Charge transfer with three strictly correlated electrons on 8 sites of a triangular lattice

A finite lattice model has three electrons, at most one per site. Along two unit vectors at 60°, the sites are A (2,0), B (3,0), C (1,1), D (2,1), E (3,1), F (0,2), G (2,2), H (1,3):

    A B
   C D E
  F   G
     H

The softened Coulomb pair energy 500/√(r² + 9) is rounded to w = 158, 144, 139, 125 at squared distances r² = 1, 3, 4, 7. For 0 ≤ x ≤ 0.7 the mean occupations are ρ = A 0.4, B 0.4, C 0.75 − x, D 0.45, E 0.7 − x, F 0.25, G 0.05 + x, H x. A plan is a mixture of configurations (lists of occupied sites) with these means, and V(x) is the least mean repulsion of any plan.

The pair energies are
    B   C   D   E   F   G   H
A 158 158 158 144 139 139 125
B     144 158 158 125 144 125
C         158 139 158 144 139
D             158 144 158 144
E                 125 158 139
F                     139 144
G                         158

Lower bounds. For a potential u on the sites, let c be the least of repulsion minus summed u over the 56 configurations. Averaging over a plan gives V(x) ≥ c + Σ u_i ρ_i(x), a line of slope u_G + u_H − u_C − u_E. Each u below is optimal at the stated x, and a configuration that attains c is in brackets.
1. At x = 0, u = (38, 38, 38, 52, 33, 5, 24, 0) has c = 408 − 76 = 332 (ABH) and Σuρ = 107.85 − 47x, so V ≥ 439.85 − 47x.
2. At x = 0.7, u = (14, 19, 19, 52, 33, 0, 52, 19) has c = 455 − 118 = 337 (ADG) and Σuρ = 76.55 + 19x, so V ≥ 413.55 + 19x.
3. Lines 1 and 2 cross at x ≈ 0.40, where u = (15, 6, 24, 34, 15, 0, 24, 0) has c = 441 − 63 = 378 (ACG) and Σuρ = 53.4 − 15x, so V ≥ 431.4 − 15x.
4. Lines 1 and 3 cross at x ≈ 0.26, where u = (28, 28, 28, 47, 28, 0, 24, 0) has c = 408 − 56 = 352 (ABH) and Σuρ = 85.35 − 32x, so V ≥ 437.35 − 32x.
5. Lines 2 and 3 cross at x ≈ 0.53, where u = (15, 15, 24, 43, 24, 0, 38, 14) has c = 427 − 72 = 355 (ADH) and Σuρ = 68.05 + 4x, so V ≥ 423.05 + 4x.
6. Lines 1 and 4 cross at x ≈ 0.17, where u = (38, 33, 38, 52, 28, 5, 24, 0) has c = 408 − 71 = 337 (ABH) and Σuρ = 102.35 − 42x, so V ≥ 439.35 − 42x.
7. Lines 3 and 5 cross at x ≈ 0.44, where u = (15, 15, 24, 43, 24, 0, 33, 9) has c = 427 − 67 = 360 (ADH) and Σuρ = 67.8 − 6x, so V ≥ 427.8 − 6x.
8. Lines 2 and 5 cross at x ≈ 0.63, where u = (10, 10, 19, 43, 24, 0, 38, 14) has c = 427 − 67 = 360 (ADH) and Σuρ = 60.3 + 9x, so V ≥ 420.3 + 9x.

Upper bounds. At both ends, and wherever the highest line changes, a plan attains it:
x = 0: 0.25 AEF + 0.25 BCD + 0.2 CDE + 0.15 ACE + 0.1 BCE + 0.05 BCG costs 0.25·408 + 0.25·460 + 0.2·455 + 0.15·441 + 0.1·441 + 0.05·432 = 439.85.
Lines 1 and 6, x = 0.5/5 = 0.1: 0.3 CDE + 0.25 AEF + 0.15 BCD + 0.15 BCG + 0.1 ABH + 0.05 ACE costs 0.3·455 + 0.25·408 + 0.15·460 + 0.15·432 + 0.1·408 + 0.05·441 = 435.15.
Lines 6 and 4, x = 2/10 = 0.2: 0.3 CDE + 0.25 BCG + 0.2 AEF + 0.1 ABH + 0.1 ADH + 0.05 BDF costs 0.3·455 + 0.25·432 + 0.2·408 + 0.1·408 + 0.1·427 + 0.05·427 = 430.95.
Lines 4 and 3, x = 5.95/17 = 0.35: 0.4 BCG + 0.25 ADH + 0.2 DEF + 0.1 AEH + 0.05 AEF costs 0.4·432 + 0.25·427 + 0.2·427 + 0.1·408 + 0.05·408 = 426.15.
Lines 3 and 7, x = 3.6/9 = 0.4: 0.3 BCG + 0.25 ADH + 0.15 AEH + 0.15 DEF + 0.1 BFG + 0.05 CDG costs 0.3·432 + 0.25·427 + 0.15·408 + 0.15·427 + 0.1·408 + 0.05·460 = 425.4.
Lines 7 and 5, x = 4.75/10 = 0.475: 0.25 BFG + 0.225 AEH + 0.2 CDG + 0.175 ADH + 0.075 BCG + 0.075 BDH costs 0.25·408 + 0.225·408 + 0.2·460 + 0.175·427 + 0.075·432 + 0.075·427 = 424.95.
Lines 5 and 8, x = 2.75/5 = 0.55: 0.25 BFG + 0.2 CDG + 0.15 AEH + 0.15 AGH + 0.15 BDH + 0.1 ADH costs 0.25·408 + 0.2·460 + 0.15·408 + 0.15·422 + 0.15·427 + 0.1·427 = 425.25.
Lines 8 and 2, x = 6.75/10 = 0.675: 0.4 AGH + 0.275 BDH + 0.125 BFG + 0.1 DFG + 0.075 CDG + 0.025 EFG costs 0.4·422 + 0.275·427 + 0.125·408 + 0.1·441 + 0.075·460 + 0.025·422 = 426.375.
x = 0.7: 0.4 AGH + 0.25 BDH + 0.15 DFG + 0.1 BFG + 0.05 BGH + 0.05 CDG costs 0.4·422 + 0.25·427 + 0.15·441 + 0.1·408 + 0.05·427 + 0.05·460 = 426.85.
Mixing neighbouring plans attains it in between, so V is exact throughout. Its greatest sag below its end-to-end chord is 7.2, and relative to that the largest gap was 60% with 2 lines, 23% with 3 or 4 and 5.8% with 5 to 7.

At a kink two potentials are optimal, so their difference stops a combination of counts n from fluctuating:
x | slope | in every optimal plan
0.1 | −47 → −42 | n(BE) = 1
0.2 | −42 → −32 | n(EGH) − n(AC) = 0
0.35 | −32 → −15 | 13n(FGH) + 9n(C) − 9n(B) = 13, and also n(FGH) = 1
0.4 | −15 → −6 | n(ACF) = 1
0.475 | −6 → 4 | n(GH) = 1
0.55 | 4 → 9 | n(ABC) = 1
0.675 | 9 → 19 | 5n(G) − 4n(H) − 5n(A) − 9n(CF) = −4
For any bias b between −32 and −15, V(x) − bx is least at x = 0.35.